Contact forces on a line: energy bounds for ABC with masses 6 : 1 : 3

Particles on a continuous line, at zero total momentum, have H = Σpᵢ²/2mᵢ − Σgᵢⱼ δ(xᵢ − xⱼ), with ħ = 1, masses m_A = 6, m_B = 1 and m_C = 3, and couplings g_AC = 2, g_BC = 0 and g_AB = 1, 2 or 5. Bound the bottom E of the spectrum of ABC, and test its stability.

Bounds given as decimals are rounded outwards (lower ones down, upper ones up), and decimal values of ε down. Percentages come from the printed numbers.

Pairs. If the kinetic energy is shared out as Σaᵢⱼpᵢⱼ², with pᵢⱼ conjugate to xᵢ − xⱼ, each attractive pair contributes at least −g²/4a. With μ the reduced mass, the naive a = 1/(4μ) drops the pairs' overall motion, and Hall and Post's a = (mᵢ + mⱼ)/(2μΣm) does not. Their optimized version also mixes spectators' momenta into each pᵢⱼ (particles are numbered alphabetically). Percentages are gaps to the best upper bound, relative to its size.
For g_AB = 1, the attractive pairs AB and AC get a = (7/24, 1/8) and E ≥ −6/7 − 8 = −62/7 (99%), or a = (49/120, 9/40) and E ≥ −30/49 − 40/9 ≥ −5.057 (14%). With p₁₂ = (p₁ − p₂)/2 + (97/200)p₃ and p₁₃ = (p₁ − p₃)/2 + (1/5)p₂, the shares can be a = (0.56002, 0.24987), rounded down, and E ≥ −4.449 (0.16%).
For g_AB = 2, the attractive pairs AB and AC get a = (7/24, 1/8) and E ≥ −24/7 − 8 = −80/7 (99%), or a = (49/120, 9/40) and E ≥ −120/49 − 40/9 ≥ −6.894 (20%). With p₁₂ = (p₁ − p₂)/2 + (71/156)p₃ and p₁₃ = (p₁ − p₃)/2 + (4/15)p₂, the shares can be a = (0.5683, 0.2488), rounded down, and E ≥ −5.779 (0.50%).
For g_AB = 5, the attractive pairs AB and AC get a = (7/24, 1/8) and E ≥ −150/7 − 8 = −206/7 (99%), or a = (49/120, 9/40) and E ≥ −750/49 − 40/9 ≥ −19.76 (33%). With p₁₂ = (p₁ − p₂)/2 + (21/53)p₃ and p₁₃ = (p₁ − p₃)/2 + (47/116)p₂, the shares can be a = (0.5810, 0.2436), rounded down, and E ≥ −14.87 (0.46%).

Orderings. Cut space into the orderings of the particles, and split each contact's g into shares y and y′ for the two orderings that meet there. In one ordering, give the particles numbers u that step up by y from left to right. Completing the squares |∂ᵢΨ + 2mᵢuᵢΨ|², with Σmu shifted to 0, absorbs those shares and leaves the energy ε = −2[Σmu² − (Σmu)²/Σm], so E ≥ min ε. One choice is y = g/2. Another is Barta's, 2mᵢuᵢ = −∂ᵢ ln ψ for ψ = exp(−Σκᵢⱼ|xᵢ − xⱼ|) with κ = μg, and then ε is ψ's local energy. Mirror images are counted together.
For g_AB = 1, κ = 6/7 (AB), 4 (AC) and 0 (BC).
ordering | ε for y = g/2 | 2mu from ψ | its ε
ABC | −6/5 | −34/7, 6/7, 4 | −5
ACB | −24/5 | −34/7, 4, 6/7 | −5
BAC | −21/4 | −6/7, −22/7, 4 | −27/7
Halving is limited by BAC, where u = (0, 1/2, 3/2) and E ≥ −2[33/4 − (15/2)²/10] = −21/4 (18%). Barta's choice is limited by ABC, and gives E ≥ −5 (13%).
For g_AB = 2, κ = 12/7 (AB), 4 (AC) and 0 (BC).
ordering | ε for y = g/2 | 2mu from ψ | its ε
ABC | −24/5 | −40/7, 12/7, 4 | −48/7
ACB | −24/5 | −40/7, 4, 12/7 | −48/7
BAC | −36/5 | −12/7, −16/7, 4 | −32/7
Halving is limited by BAC, where u = (0, 1, 2) and E ≥ −2[18 − 12²/10] = −36/5 (25%). Barta's choice is limited by ABC, and gives E ≥ −48/7 (19%).
For g_AB = 5, κ = 30/7 (AB), 4 (AC) and 0 (BC).
ordering | ε for y = g/2 | 2mu from ψ | its ε
ABC | −30 | −58/7, 30/7, 4 | −123/7
ACB | −24/5 | −58/7, 4, 30/7 | −123/7
BAC | −369/20 | −30/7, 2/7, 4 | −83/7
Halving is limited by ABC, where u = (0, 5/2, 5/2) and E ≥ −2[25 − 10²/10] = −30 (103%). Barta's choice is limited by ABC, and gives E ≥ −123/7 (19%).

Best shares. Maximizing min ε, with y + y′ ≥ g at each contact, is a convex problem, whose solution is rounded here. The last column compares its multipliers with the orderings' probabilities in the best one-term trial state, each rounded so that they add up to 1. For g_AB = 1:
ordering | y | ε | probability
ABC | 0.8, 0.207 | −4.445 | 0.097 / 0.093
ACB | 1.007, −0.207 | −4.445 | 0.436 / 0.423
BAC | 0.2, 0.993 | −4.452 | 0.467 / 0.484
So E ≥ −4.452, and with six decimals in y, E ≥ −4.4478 (0.13%, 0.05 s).
For g_AB = 2:
ordering | y | ε | probability
ABC | 1.233, −0.189 | −5.770 | 0.168 / 0.157
ACB | 1.044, 0.189 | −5.770 | 0.383 / 0.365
BAC | 0.767, 0.956 | −5.778 | 0.449 / 0.478
So E ≥ −5.778, and with six decimals in y, E ≥ −5.774 (0.42%, 0.01 s).
For g_AB = 5:
ordering | y | ε | probability
ABC | 2.594, −1.335 | −14.86 | 0.281 / 0.269
ACB | 1.26, 1.335 | −14.87 | 0.268 / 0.252
BAC | 2.406, 0.74 | −14.86 | 0.451 / 0.479
So E ≥ −14.87, and with six decimals in y, E ≥ −14.858 (0.38%, 0.02 s).

Upper bounds. The state exp(−Σ c × gap between neighbours) is continuous if each rate c depends only on the two groups that the gap separates, and an ordering then has weight Π1/c, as does its mirror image.
For g_AB = 1, ψ has c = 34/7 (A|BC), 6/7 (B|AC) and 4 (C|AB), and the weighted mean of its ε gives E ≤ −31/7. Rates (4.7, 0.9, 4.1) give −4.4373, and a sum of six such terms gives −4.4421 (0.6 s).
For g_AB = 2, ψ has c = 40/7 (A|BC), 12/7 (B|AC) and 4 (C|AB), and the weighted mean of its ε gives E ≤ −40/7. Rates (5.5, 1.8, 4.2) give −5.735, and a sum of six such terms gives −5.750 (0.5 s).
For g_AB = 5, ψ has c = 58/7 (A|BC), 30/7 (B|AC) and 4 (C|AB), and the weighted mean of its ε gives E ≤ −103/7. Rates (8, 4.5, 4.2) give −14.766, and a sum of six such terms gives −14.802 (0.3 s).

Result. The same method bounds the fragments, whose energies are the break-up thresholds. For g_AB = 1, −4.4478 ≤ E ≤ −4.4421. The thresholds obey E(AC) ≥ −4, E(AB) ≥ −3/7 and E(BC) ≥ 0, so ABC is stable by at least 0.44. For g_AB = 2, −5.774 ≤ E ≤ −5.750. The thresholds obey E(AC) ≥ −4, E(AB) ≥ −12/7 and E(BC) ≥ 0, so ABC is stable by at least 1.7. For g_AB = 5, −14.858 ≤ E ≤ −14.802. The thresholds obey E(AB) ≥ −75/7, E(AC) ≥ −4 and E(BC) ≥ 0, so ABC is stable by at least 4.0.